Order of two Bloch levels at A in a hexagonal lattice with space group P3̄

A particle in the infinite continuum has H = −∇² + V, with

V = 0.5 C₁ − 0.3 C₂ + 0.3 C₃
C₁ = cos x + cos y + cos(x − y)
C₂ = cos(x + z) + cos(y − z) + cos(x − y − z)
C₃ = cos(2x − y + z) + cos(x − 2y − z) + cos(x + y − z)

The coordinates are the phases bᵢ·r of the cell's reciprocal basis, so ∇² = ∂x² + ∂x∂y + ∂y² + 0.5∂z², with energies in units of ħ²b₁²/2m. Reciprocal vectors G = (h, j, l) have integer entries, and |G|² = h² + hj + j² + 0.5l².

At Bloch vector k = (0, 0, 1/2), sector A is even under (x, y, z) → (y, −x + y, −z). Sector B is odd under (y, −x + y, −z). Bound their lowest levels, E_A and E_B, and Δ = E_B − E_A.

Bounds are rounded outwards (lower ones down, upper ones up), and each term in a sum's upper bound is rounded up. Percentages and bounds on Δ come from the printed numbers.

Term by term V ≥ −(0.5×3 + 0.3×3 + 0.3×3) = −3.3, and subdividing the cell proves V ≥ v = −2.31.

Sector A has symmetrized waves of kinetic energy 0.125, 1.125, 1.125, …, of which six are needed.

function | kinetic energy t | mean square
f₁ = cos(z/2) | 0.125 | 1/2
f₂ = cos(x + z/2) + cos(y − z/2) + cos(x − y − z/2) | 1.125 | 3/2
f₃ = cos(x − z/2) + cos(y + z/2) + cos(x − y + z/2) | 1.125 | 3/2
f₄ = cos(x + 3z/2) + cos(y − 3z/2) + cos(x − y − 3z/2) | 2.125 | 3/2
f₅ = cos(2x − y + z/2) + cos(x − 2y − z/2) + cos(x + y − z/2) | 3.125 | 3/2
f₆ = cos(2x − y + 3z/2) + cos(x − 2y − 3z/2) + cos(x + y − 3z/2) | 4.125 | 3/2

C₁f₁ = (1/2) f₂ + (1/2) f₃
C₂f₁ = (1/2) f₂ + (1/2) f₄
C₃f₁ = (1/2) f₅ + (1/2) f₆
Vf₁ = 0.1 f₂ + 0.25 f₃ − 0.15 f₄ + 0.15 f₅ + 0.15 f₆

So f₁ has energy θ = 0.125, and squared couplings (after normalization) w₂ = 0.1²×3 = 0.03, w₃ = 0.25²×3 = 0.1875, w₄ = 0.15²×3 = 0.0675, w₅ = 0.15²×3 = 0.0675 and w₆ = 0.15²×3 = 0.0675. Orthogonal to f₁, H ≥ t + v ≥ 1.125 − 2.31 = −1.185. By the Schur complement, any E below −1.185 with Σ w/(t + v − E) ≤ θ − E is a lower bound. At E = −1.35 the sum is 0.2175/0.165 + 0.0675/1.165 + 0.0675/2.165 + 0.0675/3.165 ≤ 1.319 + 0.058 + 0.032 + 0.022 = 1.431, and θ − E = 1.475, so E_A ≥ −1.35. Temple's inequality gives nothing from f₁, since −1.185, the bound on the sector's second level, doesn't exceed θ. V averages −0.3 in f₃, so f₁ + u f₃ has energy (0.125 + 1.5 u + 2.475 u²)/(1 + 3 u²), and u = −0.28 gives E_A ≤ −0.08.

Sector B starts at t = 0.125, 1.125, 1.125, …, of which six are needed.

function | t | mean square
g₁ = sin(z/2) | 0.125 | 1/2
g₂ = sin(x + z/2) − sin(y − z/2) − sin(x − y − z/2) | 1.125 | 3/2
g₃ = sin(x − z/2) − sin(y + z/2) − sin(x − y + z/2) | 1.125 | 3/2
g₄ = sin(x + 3z/2) − sin(y − 3z/2) − sin(x − y − 3z/2) | 2.125 | 3/2
g₅ = sin(2x − y + z/2) − sin(x − 2y − z/2) − sin(x + y − z/2) | 3.125 | 3/2
g₆ = sin(2x − y + 3z/2) − sin(x − 2y − 3z/2) − sin(x + y − 3z/2) | 4.125 | 3/2

C₁g₁ = (1/2) g₂ − (1/2) g₃
C₂g₁ = −(1/2) g₂ + (1/2) g₄
C₃g₁ = −(1/2) g₅ + (1/2) g₆
Vg₁ = 0.4 g₂ − 0.25 g₃ − 0.15 g₄ − 0.15 g₅ + 0.15 g₆

Here θ = 0.125, and w₂ = 0.4²×3 = 0.48, w₃ = 0.25²×3 = 0.1875, w₄ = 0.15²×3 = 0.0675, w₅ = 0.15²×3 = 0.0675 and w₆ = 0.15²×3 = 0.0675. E must stay below 1.125 − 2.31 = −1.185. At E = −1.6 the sum is 0.6675/0.415 + 0.0675/1.415 + 0.0675/2.415 + 0.0675/3.415 ≤ 1.609 + 0.048 + 0.028 + 0.020 = 1.705, and θ − E = 1.725, so E_B ≥ −1.6. Temple fails, as −1.185 ≤ θ. V averages 0 in g₂, so g₁ + u g₂ has energy (0.125 + 2.4 u + 3.375 u²)/(1 + 3 u²), and u = −0.3 gives E_B ≤ −0.22.

So far −1.52 ≤ Δ ≤ 1.13, which leaves the order open. Now let P project on a sector's n functions of least kinetic energy, listed above or not. Ritz's upper bound ignores the rest. Schur's lower bound keeps the couplings to them, but lowers V to −2.31 among them. Aronszajn's lowers W = V + 2.31 ≥ 0 to WP(PWP)⁻¹PW, and also bounds the second level, which Temple's inequality needs.

sector | n | Ritz (upper) | Schur | Aronszajn | Temple | (upper − best lower)/splitting | time
A | 1 | 0.13 | −1.35 | −1.26 | no bound | 677% | 5 ms
A | 4 | −0.11 | −0.63 | −0.49 | no bound | 185% | 5 ms
A | 9 | −0.160 | −0.272 | −0.255 | −0.880 | 46% | 5 ms
A | 20 | −0.2121 | −0.2194 | −0.2189 | −0.3071 | 3.3% | 7 ms
A | 45 | −0.21726 | −0.21740 | −0.21740 | −0.22094 | 0.068% | 11 ms
A | 106 | −0.2173751 | −0.2173764 | −0.2173764 | −0.2174296 | 0.00063% | 29 ms
B | 1 | 0.13 | −1.60 | −1.36 | no bound | 726% | 5 ms
B | 4 | −0.26 | −0.71 | −0.61 | no bound | 170% | 5 ms
B | 9 | −0.391 | −0.447 | −0.441 | −0.546 | 24% | 5 ms
B | 20 | −0.4173 | −0.4247 | −0.4243 | −0.4583 | 3.4% | 6 ms
B | 45 | −0.42256 | −0.42273 | −0.42272 | −0.42429 | 0.078% | 11 ms
B | 106 | −0.4226981 | −0.4226995 | −0.4226995 | −0.4227236 | 0.00068% | 27 ms

Hence −0.2053244 ≤ Δ ≤ −0.2053217, and B is lower. Among all the levels at this k (uncertified), E_A is band 2 and E_B is band 1.

First-order perturbation theory gives Δ = 0, missing the splitting. Second order gives 0.125 − 0.2175/1 − 0.0675/2 − 0.0675/3 − 0.0675/4 ≈ −0.166 for A, which is provably too high, by about 25% of |Δ|. For B it gives 0.125 − 0.6675/1 − 0.0675/2 − 0.0675/3 − 0.0675/4 ≈ −0.616, which is provably too low, by about 94% of |Δ|.

Against E_B ≈ −0.4227, at n = 9 the Ritz value, −0.3919, is 0.0308 too high and the Schur bound, −0.4470, is 0.0243 too low. The omitted part of the state has mean kinetic energy 4.6 and mean potential −0.5 (uncertified), where the bound assumes −2.31. Giving every omitted function the least of their kinetic energies, 4.125, makes the Schur bound −0.4585, which multiplies its error by 1.5. Using the floor −3.3 instead makes the Schur bound −0.4853, which multiplies its error by 2.6.